Stark shift of 2-fluoropropionitrile at 10 kV/cm

Treat 2-fluoropropionitrile (SMILES CC(F)C#N) as a rigid rotor with principal axes a, b and c, ignoring nuclear spin and any torsion or inversion (whose tunnelling can average away a component of a real dipole). Its calculated dipole (B3LYP/def2-SVPD) is 2.95 D along the a axis, 1.82 D along the b axis and 1.24 D along the c axis. With no angular momentum about the field, a state is a function of the field's direction n = (x, y, z) in the frame (a, b, c). In GHz, with its rounded rotational constants, a coupling of 0.5034 per D·kV/cm and L = −i n×∇ on the unit sphere,

H = 8.81 L_x² + 3.97 L_y² + 2.95 L_z² − 14.9x − 9.2y − 6.2z.

Bound its lowest eigenvalue E, and how well 10 kV/cm orients the dipole. All claims are about this model, not about experiment.

Bounds, including derived ones and any figure marked "at least", are rounded outwards (lower ones down, upper ones up), and the field term's minimum is rounded down. Gaps and percentages come from the printed bounds.

The field term alone gives E ≥ −18.5766. To use the kinetic energy, take Barta's bound E ≥ min Hψ/ψ with ψ = exp(k·n). The linear part of this local energy is (6.92k_x − 14.9)x + (11.76k_y − 9.2)y + (12.78k_z − 6.2)z, and the rest is −8.81(n×k)_x² − 3.97(n×k)_y² − 2.95(n×k)_z². Cancelling the linear part, with k ≈ (2.15, 0.782, 0.485), proves E ≥ −25.3, worse than before. The better choice k = (1.01, 0.456, 0.296) has

Hψ/ψ ≈ −7.911x − 3.837y − 2.417z − 0.961x² + 2.717xy + 2.374xz − 3.781y² + 2.378yz − 5.882z².

Add 6.48(x² + y² + z² − 1), which is zero, and complete the squares:

5.519(x + 0.2462y + 0.2151z − 0.7167)² + 2.364(y + 0.3794z − 0.3997)² + 0.002766(z + 0.208)² − 9.693.

Done in exact fractions, this gives E ≥ −9.70.

From above, k = (1.3, 0.56, 0.36) has |⟨n⟩| = coth 2|k| − 1/(2|k|) = 0.663485, with |k| = 1.46055, and energy (0.663485/1.46055)(3.46·1.3² + 5.88·0.56² + 6.39·0.36² − 14.9·1.3 − 9.2·0.56 − 6.2·0.36). Hence E ≤ −8.283.

For a convergent ladder, keep the spherical harmonics up to J, and within the rest replace the field term by its minimum, about −18.5766. That lowers H and leaves only shell J + 1 coupled; higher shells lie above 2.95(J + 2)(J + 3) − 18.5766. At J = 0 the coupled levels solve E = −14.9²/[3(−11.66 − E)] − 9.2²/[3(−6.82 − E)] − 6.2²/[3(−5.80 − E)], and the bound is the least of all these.

J | lower | Ritz (upper) | gap/|E| | time
0 | −18 | 0 | 216% | 5 ms
1 | −9.7 | −7.3 | 29% | 5 ms
2 | −8.376 | −8.293 | 0.99% | 6 ms
3 | −8.3477 | −8.3463 | 0.017% | 7 ms
4 | −8.347358 | −8.347347 | 0.00013% | 7 ms
5 | −8.3473565 | −8.3473563 | 2.4×10⁻⁶% | 10 ms

So the exponentials miss E by 16% from below and 0.77% from above, and the ladder passes them at J = 2 and J = 2. Second-order perturbation theory, −(14.9²/6.92 + 9.2²/11.76 + 6.2²/12.78)/3 = −14.10, is too low by at least 5.7. Harmonic libration about the field, with quanta 10.91 and 14.37, gives half their sum less 18.5766, or −5.937, too high by at least 2.4. Taken alone, the dipole along a gives [−6.5867, −6.5866], the dipole along b gives [−2.1340, −2.1339] and the dipole along c gives [−0.95261, −0.95260]; their sum is too low by at least 1.3.

E is concave in the field, and its slope against the relative field is −√(14.9² + 9.2² + 6.2²)⟨cos⟩, for the angle between dipole and field. At 9.9 and 10.1 kV/cm it is at least −8.22556 and −8.46949, against at most −8.34735 midway. So (−8.22556 + 8.34735)/0.01 ≤ √(14.9² + 9.2² + 6.2²)⟨cos⟩ ≤ (−8.34735 + 8.46949)/0.01, and for 2-fluoropropionitrile ⟨cos⟩ lies in [0.6556, 0.6575]. The last Ritz state has ⟨n⟩ = (0.59, 0.259, 0.163), uncertified, for a dipole along (0.802, 0.495, 0.334). The next eigenvalue of this H, 6.92 above E without a field, lies in [5.192045, 5.192047] by the last row's matrices, which is 13.5394 to 13.5395 above it.

Gaps and ratios use the printed bounds unless stated. Intermediate decimals and uncertified values are each rounded from full precision. The comparisons with E use the table's best bounds, which are tighter than the worked exponentials'.